At which order in the interaction does each density-matrix bound fail? MgAsH with Mg–As–H at 105°, (4e, 5o)

The model geometry is Cs, with these bond lengths in Å: Mg–As 2.40; As–H 1.55. Angle: H–As–Mg 81°. From there the angle Mg–As–H is set to 105°. H is the Coulomb Hamiltonian of 4 electrons in the 5 active orbitals of a ¹A′ CASSCF/cc-pVDZ solution, with 21 inner orbitals (16 a′, 5 a″) kept full. The orbitals listed are the canonical Hartree–Fock orbitals of this H. This finite model is defined by its integrals in double precision, and its lower bounds say nothing about the continuum.

Orbitals (Cs labels; main atomic weights; outer means beyond the valence shells):
1 (a′): σ(Mg–As); As 4p 46%, Mg 3s 41%
2 (a″): As 4pπ
3 (a′): σ*(Mg–As); As 4p 48%, Mg 3s 40%
4 (a″): Mg 3pπ
5 (a′): outer As d

The determinant Φ with occupations |22000⟩ lies at −2434.3010 hartree. E is H's lowest singlet eigenvalue, in millihartree (mEh) from there, and −E will be called the correlation energy. Now let F be Φ's Fock operator and H(λ) = F + λ(H − F), with integrals again in double precision. E(λ) is its lowest singlet eigenvalue minus ⟨Φ|H(λ)|Φ⟩. How do the lower bounds on E(λ)/λ² depend on λ?

Energy bounds are rounded outwards (lower ones down, upper ones up). The gaps and percentages that follow come from the printed numbers, and are rounded up where marked ≤.

⟨H⟩ is linear in the one- and two-electron density matrices (the moments), so its minimum under conditions that every state obeys is a lower bound, here certified in interval arithmetic. The minimizing moments are called the optimum. With annihilators a, occupations n = a†a and their total N, ⟨B†B⟩ ≥ 0 for any linear combination B of monomials aa (D), a†a† (Q) or a†a (G). For aaa (T1) or a†aa (T2), the three-electron terms cancel in ⟨B†B + BB†⟩ ≥ 0. The moments are spin-invariant, and obey the sum rules ⟨X(N − 4)⟩ = ⟨XS_z⟩ = 0 for X = 1 or a†a.

The orbital energies are −286, −246, 6, 185, 506 mEh. As λ → 0, E/λ² tends to the MP2 energy. In it, moving electrons i,j → a,b gives −c(x² + y² − xy)/Δ, with the repulsion integrals x = (i,a|j,b) and y = (i,b|j,a), the rise Δ in orbital energies, and c = 1, 2 or 4 orderings of the indices. The largest terms are:
1,1 → 3,3: (1,3|1,3) = 91, so −91²/584 = −14.2
1,2 → 3,4: (1,3|2,4) = 52 and (1,4|2,3) = 10, so −4×(52² + 10² − 52×10)/723 = −12.6
2,2 → 4,4: (2,4|2,4) = 56, so −56²/862 = −3.6
2,2 → 5,5: (2,5|2,5) = 72, so −72²/1504 = −3.4
1,2 → 4,5: (1,4|2,5) = 31 and (1,5|2,4) = −1, so −4×(31² + 1² + 31×1)/1223 = −3.2
1,1 → 4,4: (1,4|1,4) = 39, so −39²/942 = −1.6
From unrounded integrals, all terms add up to −39.30 (uncertified).

Bounds on E/λ², from above by the numerically exact full-CI state Ψ, with each gap as a share of that correlation energy. Pauli caps each spin orbital at one electron, and – was not solved. At λ = 2, the lowest state is no longer one that resembles Φ.
λ | weight of Φ | upper | D+Pauli | DQ | DG | DQG | DQG+T1 | DQG+T1+T2
1/32 | 0.99995 | −39.6423 | −1584 (3896%) | −97.5 (146%) | −40.900 (3.2%) | −40.227 (1.5%) | −39.7235 (0.20%) | –
1/16 | 0.99978 | −39.9929 | −834 (1985%) | −98.7 (147%) | −41.263 (3.2%) | −40.580 (1.5%) | −40.0787 (0.21%) | –
1/8 | 0.9991 | −40.7163 | −461 (1032%) | −101.1 (148%) | −42.018 (3.2%) | −41.316 (1.5%) | −40.8170 (0.25%) | −40.7164 (≤ 0.00025%)
1/4 | 0.9961 | −42.2583 | −280 (563%) | −106.4 (152%) | −43.657 (3.3%) | −42.918 (1.6%) | −42.4136 (0.37%) | −42.2586 (0.00071%)
1/2 | 0.9815 | −45.7803 | −203.3 (344%) | −118.6 (159%) | −47.548 (3.9%) | −46.749 (2.1%) | −46.165 (0.84%) | −45.7857 (0.012%)
1 | 0.889 | −55.2332 | −224.7 (307%) | −148.3 (168%) | −59.17 (7.1%) | −58.11 (5.2%) | −56.754 (2.8%) | −55.3448 (0.20%)
2 | 0.000 | −88.72 | −240.7 (171%) | −186.4 (110%) | −102.75 (16%) | −101.62 (15%) | −94.95 (7.0%) | −91.91 (3.6%)
−1/2 | 0.9898 | −34.6364 | −277 (700%) | −81.4 (135%) | −35.917 (3.7%) | −35.422 (2.3%) | −34.8323 (0.57%) | −34.6371 (0.0020%)
−1 | 0.967 | −31.1675 | −177.7 (470%) | −70.7 (127%) | −32.676 (4.8%) | −32.311 (3.7%) | −31.606 (1.4%) | −31.1727 (0.017%)
seconds at λ = 1 | – | – | 0.02 | 0.03 | 0.05 | 0.06 | 0.09 | 0.3

If a gap in E goes as λᵖ, then doubling λ multiplies the gap in E/λ² by 2ᵖ⁻².
conditions | λ | p
D+Pauli | 1/32 to 1/16 | 2 + log₂(794.0071/1544.3577) = 1.0
DQ | 1/32 to 1/16 | 2 + log₂(58.7071/57.8577) = 2.0
DG | 1/32 to 1/16 | 2 + log₂(1.2701/1.2577) = 2.0
DQG | 1/32 to 1/16 | 2 + log₂(0.5871/0.5847) = 2.0
DQG+T1 | 1/32 to 1/16 | 2 + log₂(0.0858/0.0812) = 2.1
DQG+T1+T2 | 1/2 to 1 | 2 + log₂(0.1116/0.0054) = 6.4
To judge by these couplings: D+Pauli fails already at first order; DQ, DG, DQG and DQG+T1 get the second-order (MP2) term wrong; DQG+T1+T2 has an error that falls much faster than λ².

An eigenvalue is the least value of a condition's mean square over B with coefficients of norm 1. These are uncertified, like the moments below (– if above −10⁻⁵).
λ | 1/8 | 1/4 | 1/2 | 1 | 2 | −1/2 | −1
G at the DQ optimum | −0.0070 | −0.030 | −0.14 | −0.53 | −0.99 | −0.065 | −0.17
T1 at the DQG optimum | −0.00004 | −0.00022 | −0.0014 | −0.0097 | −0.083 | −0.00027 | −0.00096
T2 at the DQG optimum | −0.00007 | −0.00034 | −0.0021 | −0.015 | −0.11 | −0.00057 | −0.0022

At λ = 1/4, the DQ optimum violates G, for example on orbitals 1 [σ(Mg–As)] and 2 [As 4pπ]. Take B₁ = a†₂↓a₁↓ and B₂ = a†₁↑a₂↑.
rounded mean of | Ψ | DQ
B₁†B₁ = n₁↓(1−n₂↓) = n₁↓ − n₁↓n₂↓ | 0.0009 | 0.0006
B₂†B₂ = (1−n₁↑)n₂↑ = n₂↑ − n₁↑n₂↑ | 0.0025 | 0.0006
B₁†B₂ = a†₁↓a₂↓a†₁↑a₂↑ = a†₁↑a†₁↓a₂↓a₂↑ | 0.0005 | 0.0032
In the last column the cross term's size exceeds the Cauchy–Schwarz limit √(0.0006×0.0006) = 0.0006. For B = B₁ − B₂, ⟨B†B⟩ = 0.0006 + 0.0006 − 2×0.0032 = −0.0052, against 0.0024 in Ψ.

At λ = 1/4, the DQG optimum violates T1, for example on orbitals 1 [σ(Mg–As)], 2 [As 4pπ], 3 [σ*(Mg–As)] and 4 [Mg 3pπ]. Take B₁ = a₄↑a₂↓a₁↑ and B₂ = a₃↑a₁↓a₁↑ (braces are anticommutators).
rounded mean of | Ψ | DQG
{B₁†, B₁} = n₁↑n₂↓n₄↑ + (1−n₁↑)(1−n₂↓)(1−n₄↑) = 1 − n₁↑ − n₂↓ − n₄↑ + n₁↑n₂↓ + n₁↑n₄↑ + n₂↓n₄↑ | 0.00070 | 0.00067
{B₂†, B₂} = n₁↑n₁↓n₃↑ + (1−n₁↑)(1−n₁↓)(1−n₃↑) | 0.00018 | 0.00016
{B₁†, B₂} = [n₁↑ + (1−n₁↑)]a†₂↓a†₄↑a₃↑a₁↓ = a†₂↓a†₄↑a₃↑a₁↓ | −0.00032 | −0.00044
In the last column the cross term's size exceeds the Cauchy–Schwarz limit √(0.00067×0.00016) = 0.00033. For B = B₁ + 2B₂, ⟨B†B + BB†⟩ = 0.00067 + 4×0.00016 − 4×0.00044 = −0.00045, against 0.00014 in Ψ.

At λ = 1/4, the DQG optimum violates T2, for example on orbitals 1 [σ(Mg–As)], 2 [As 4pπ], 3 [σ*(Mg–As)] and 4 [Mg 3pπ]. Take B₁ = a†₃↓a₃↑a₂↑ and B₂ = a†₄↓a₃↑a₁↑.
rounded mean of | Ψ | DQG
{B₁†, B₁} = n₂↑n₃↑(1−n₃↓) + (1−n₂↑)(1−n₃↑)n₃↓ = n₃↓ + n₂↑n₃↑ − n₂↑n₃↓ − n₃↑n₃↓ | 0.00071 | 0.00061
{B₂†, B₂} = n₁↑n₃↑(1−n₄↓) + (1−n₁↑)(1−n₃↑)n₄↓ | 0.00016 | 0.00012
{B₁†, B₂} = −[n₃↑ + (1−n₃↑)]a†₂↑a†₄↓a₃↓a₁↑ = −a†₂↑a†₄↓a₃↓a₁↑ | 0.00032 | 0.00044
In the last column the cross term's size exceeds the Cauchy–Schwarz limit √(0.00061×0.00012) = 0.00027. For B = B₁ − 2B₂, ⟨B†B + BB†⟩ = 0.00061 + 4×0.00012 − 4×0.00044 = −0.00067, against 0.00007 in Ψ.

At λ = 2, the DQG optimum violates T1, for example on orbitals 1 [σ(Mg–As)], 3 [σ*(Mg–As)] and 4 [Mg 3pπ]. Take B₁ = a₄↑a₃↓a₃↑ and B₂ = a₄↑a₃↑a₁↓.
rounded mean of | Ψ | DQG
{B₁†, B₁} = n₃↑n₃↓n₄↑ + (1−n₃↑)(1−n₃↓)(1−n₄↑) = 1 − n₃↑ − n₃↓ − n₄↑ + n₃↑n₃↓ + n₃↑n₄↑ + n₃↓n₄↑ | 0.014 | 0.075
{B₂†, B₂} = n₁↓n₃↑n₄↑ + (1−n₁↓)(1−n₃↑)(1−n₄↑) | 0.023 | 0.017
{B₁†, B₂} = −[n₃↑n₄↑ − (1−n₃↑)(1−n₄↑)]a†₃↓a₁↓ = (1 − n₃↑ − n₄↑)a†₃↓a₁↓ | 0.007 | 0.065
In the last column the cross term's size exceeds the Cauchy–Schwarz limit √(0.075×0.017) = 0.036. For B = B₁ − B₂, ⟨B†B + BB†⟩ = 0.075 + 0.017 − 2×0.065 = −0.038, against 0.023 in Ψ.

At λ = −1, the DG optimum violates Q, for example on orbitals 1 [σ(Mg–As)], 3 [σ*(Mg–As)] and 4 [Mg 3pπ]. Take B₁ = a†₄↑a†₄↓, B₂ = a†₃↑a†₃↓ and B₃ = a†₁↑a†₁↓.
rounded mean of | Ψ | DG
B₁†B₁ = (1−n₄↑)(1−n₄↓) = 1 − n₄↑ − n₄↓ + n₄↑n₄↓ | 0.9803 | 0.9797
B₂†B₂ = (1−n₃↑)(1−n₃↓) = 1 − n₃↑ − n₃↓ + n₃↑n₃↓ | 0.9742 | 0.9739
B₃†B₃ = (1−n₁↑)(1−n₁↓) = 1 − n₁↑ − n₁↓ + n₁↑n₁↓ | 0.0131 | 0.0136
B₁†B₂ = a₄↓a₄↑a†₃↑a†₃↓ = a†₃↑a†₃↓a₄↓a₄↑ | 0.0040 | 0.0060
B₁†B₃ = a₄↓a₄↑a†₁↑a†₁↓ = a†₁↑a†₁↓a₄↓a₄↑ | 0.0300 | 0.0381
B₂†B₃ = a₃↓a₃↑a†₁↑a†₁↓ = a†₁↑a†₁↓a₃↓a₃↑ | 0.1071 | 0.1133
For B = B₁ + 2B₂ − 18B₃, the last column gives ⟨B†B⟩ = 0.9797 + 4×0.9739 + 324×0.0136 + 4×0.0060 − 36×0.0381 − 72×0.1133 = −0.2235, against 0.3463 in Ψ.

The DQ gap is 24 times the DG gap with repulsion (λ = 1), and 26 times it with attraction (λ = −1).